Ground state of a quantum graph with one independent loop and five Dirichlet ends

The wires are AB, AC, BD, BE, DF, EG, GH, GI, IJ, IK, IL, KL, KM, MN, AO, DO, EO, LO, MO of length 1. On each, the Hamiltonian is −d²/dx². At an end marked O, ψ = 0. At the vertices A to N, ψ is continuous and its outgoing slopes add up to zero. Bound the lowest level λ₁.

Bounds are rounded outwards (lower ones down, upper ones up), and the tabulated energies are rounded up. Gaps come from the printed bounds.

The total length is 19, and cutting AC, DF, GH, IJ or MN would isolate a part from O, so rearrangement onto an interval with one free end gives λ₁ ≥ π²/1444 ≥ 0.00683.

The torsion function w solves −w″ = 1. Its vertex values, named after the vertices, obey Σ(own − neighbour's)/ℓ = Σℓ/2, summed over a vertex's wires, of lengths ℓ:

6A − 2B − 2C = 3
−2A + 6B − 2D − 2E = 3
−2A + 2C = 1
−2B + 6D − 2F = 3
−2B + 6E − 2G = 3
−2D + 2F = 1
−2E + 6G − 2H − 2I = 3
−2G + 2H = 1
−G + 4I − J − K − L = 2
−2I + 2J = 1
−2I + 6K − 2L − 2M = 3
−2I − 2K + 6L = 3
−2K + 6M − 2N = 3
−2M + 2N = 1

So (A, B, C, D, E, F, G, H, I, J, K, L, M, N) = (701, 894, 828, 701, 899, 828, 1422, 1549, 1437, 1564, 1236, 1018, 872, 999)/254.

wire | ℓ | w, with x from the first end | maximum | ∫w | ∫w²
AB | 1 | 701/254 + 160x/127 − x²/2 | 3.520 at B | 3.223 | 10.44
AC | 1 | 701/254 + x − x²/2 | 3.260 at C | 3.093 | 9.59
BD | 1 | 447/127 − 33x/127 − x²/2 | 3.520 at B | 3.223 | 10.44
BE | 1 | 447/127 + 66x/127 − x²/2 | 3.655 at x = 66/127 | 3.613 | 13.05
DF | 1 | 701/254 + x − x²/2 | 3.260 at F | 3.093 | 9.59
EG | 1 | 899/254 + 325x/127 − x²/2 | 5.598 at G | 4.652 | 22.00
GH | 1 | 711/127 + x − x²/2 | 6.098 at H | 5.932 | 35.21
GI | 1 | 711/127 + 71x/127 − x²/2 | 5.755 at x = 71/127 | 5.711 | 32.62
IJ | 1 | 1437/254 + x − x²/2 | 6.157 at J | 5.991 | 35.91
IK | 1 | 1437/254 − 37x/127 − x²/2 | 5.657 at I | 5.345 | 28.62
IL | 1 | 1437/254 − 146x/127 − x²/2 | 5.657 at I | 4.916 | 24.40
KL | 1 | 618/127 − 91x/254 − x²/2 | 4.866 at K | 4.520 | 20.50
KM | 1 | 618/127 − 237x/254 − x²/2 | 4.866 at K | 4.233 | 18.09
MN | 1 | 436/127 + x − x²/2 | 3.933 at N | 3.766 | 14.21
AO | 1 | 701/254 − 287x/127 − x²/2 | 2.760 at A | 1.463 | 2.78
DO | 1 | 701/254 − 287x/127 − x²/2 | 2.760 at D | 1.463 | 2.78
EO | 1 | 899/254 − 386x/127 − x²/2 | 3.539 at E | 1.853 | 4.48
LO | 1 | 509/127 − 891x/254 − x²/2 | 4.008 at L | 2.087 | 5.70
MO | 1 | 436/127 − 745x/254 − x²/2 | 3.433 at M | 1.800 | 4.22

For a positive function, the least value of −w″/w is a lower bound (Barta), so λ₁ ≥ 1/max w ≥ 0.1624. As a trial state, w gives λ₁ ≤ ∫w/∫w² ≈ 69.98/304.6, at most 0.2298.

Grounding one more vertex (ψ = 0 there) gives a lowest level of at most λ₂. The new torsion function peaks at 5.943 for A, 151/27 for B, 6.057 for C, 5.943 for D, 4.843 for E, 6.057 for F, 25/8 for G, 173/38 for H, 93/32 for I, 4.366 for J, 4.112 for K, 4.323 for L, 117/22 for M and 5.733 for N. With I grounded it has A = 77/32, B = 45/16, C = 93/32, D = 77/32, E = 17/8, F = 93/32, G = 33/16, H = 41/16, J = 1/2, K = 18/13, L = 25/26, M = 22/13, N = 57/26 and peaks at C and at F, so Barta gives λ₂ ≥ 0.344.

With more digits, the energy of w is 69.979/304.62 ≈ 0.22973, and its variance is 19/304.62 − 0.22973² ≈ 0.00960. Temple's bound is 0.22973 − 0.00960/(0.344 − 0.22973), so λ₁ ≥ 0.1457, no better than Barta's 0.1624. Each further step solves −v″ = w and replaces w by v. The table gives its energy and variance, and Temple's bound both with λ₂ ≥ 0.344 and with λ₂ ≥ 0.447, which an exact count of levels proves.

step | upper | variance | lower, with 0.344 | with 0.447 | smaller gap/upper | time so far
1 | 0.22973 | 0.00960 | 0.1457 | 0.1855 | 19% | <1 ms
2 | 0.21941 | 0.000647 | 0.2142 | 0.2165 | 1.3% | 3 ms
3 | 0.21752 | 0.000129 | 0.21650 | 0.21695 | 0.26% | 6 ms
4 | 0.21712 | 2.8×10⁻⁵ | 0.21689 | 0.21699 | 0.060% | 9 ms